Alignment of ZnI₂ in 4 GW/cm²

Treat ZnI₂ as a rigid linear rotor with B = 0.3352 GHz. A nonresonant laser of 4 GW/cm², polarized linearly, acts on its polarizability anisotropy of 11 Å³ (B3LYP/def2-TZVPPD). The coupling is 0.3163 GHz per Å³·GW/cm². In units of B, rounded, with constants dropped and nuclear spin ignored,

H = J² − 41.5 cos²θ,

where θ is the angle between axis and field. The angular momentum J has projection M = 2 on the field. Bound the lowest energy E in this sector, and its ⟨cos²θ⟩. All claims are about this model, not about experiment.

Bounds, including derived ones and the tabulated min U and max U, are rounded outwards (lower ones down, upper ones up). Slacks come from the printed numbers.

Put c = cos θ and write the state's θ dependence as (1 − c²)f(c). Then H takes f to −(1 − c²)f″ + 6cf′ + (6 − 41.5c²)f. Dropping the derivatives gives E ≥ −35.50, from c = −1. The field-free state f = 1 has ⟨c⟩ = 0 and ⟨c²⟩ = 1/7, so E ≤ 0.072.

For f = exp(∫W dc) the local energy is

U = 6 − 41.5c² + 6cW − (1 − c²)(W′ + W²),

and Barta's inequalities put E between its least and greatest values on [−1, 1]. The least is concave in W, so finding a good polynomial W is a convex problem.

W = 5.6c gives U = 0.4 − 33.66c² + 31.36c⁴, with minima −8.63 at c = ±0.73.

W = 7.26c − 2.59c³ gives U = −1.26 − 35.6176c² + 67.0044c⁴ − 44.3149c⁶ + 6.7081c⁸, with minima −7.483 at c = ±0.67 and −7.480 at c = ±1.

W = 9.205c − 8.07c³ + 3.95c⁵ gives U ≈ −3.205 − 37.587c² + 140.9207c⁴ − 242.9631c⁶ + 201.5974c⁸ − 79.3555c¹⁰ + 15.6025c¹², with minima −6.907 at c = ±0.54 and −6.904 at c = ±0.85.

In the table, Ritz's upper bound uses a polynomial f of one degree more than W. Degree 25 gives E ≤ −6.61828730, which is 6.69 below the field-free state's energy. Slack is the distance from min U up to that bound, relative to 6.69. The moments are those of the dual optimum, an uncertified distribution on the lowest points of U.

degree of W | min U | slack | max U | Ritz | ⟨c²⟩ | time
1 | −8.7 | 31% | 0.4 | −5.3 | 0.539 | 40 ms
3 | −7.49 | 13% | −1.2 | −6.545 | 0.518 | 60 ms
5 | −6.91 | 4.4% | −3.2 | −6.6169 | 0.510 | 90 ms
7 | −6.78 | 2.4% | −4.1 | −6.618277 | 0.509 | 100 ms
9 | −6.685 | 1.0% | −5.2 | −6.61828726 | 0.507 | 200 ms
11 | −6.655 | 0.55% | −5.76 | −6.61828730 | 0.507 | 200 ms

The state of degree 25 has ⟨c²⟩ = 0.504. Altogether −6.655 ≤ E ≤ −6.61828730, or about −2.218 GHz for ZnI₂. Ritz's bound is at least as close as Barta's in every row.

E is concave in the coupling x = 41.5 of cos²θ, with slope −⟨cos²θ⟩. Lower bounds on either side (each from its own W), with the Ritz bound at x (rounded up), therefore enclose the slope. W of degree 1 gives E ≥ 3.8 at x = 11.5 and E ≥ −26.7 at 71.5, so (3.8 + 6.6)/30 ≤ ⟨cos²θ⟩ ≤ (−6.6 + 26.7)/30, or 0.34 ≤ ⟨cos²θ⟩ ≤ 0.67. W of degree 3 gives E ≥ −2.7 at x = 31.5 and E ≥ −13 at 51.5, so (−2.7 + 6.6)/10 ≤ ⟨cos²θ⟩ ≤ (−6.6 + 13)/10, or 0.39 ≤ ⟨cos²θ⟩ ≤ 0.64. W of degree 11 gives E ≥ −5.17 at x = 38.5 and E ≥ −8.21 at 44.5, so (−5.17 + 6.61)/3 ≤ ⟨cos²θ⟩ ≤ (−6.61 + 8.21)/3, or 0.480 ≤ ⟨cos²θ⟩ ≤ 0.534.

Gaps and ratios use the printed bounds unless stated. Intermediate decimals and uncertified values are each rounded from full precision. The final lower bound is the table's at degree 11.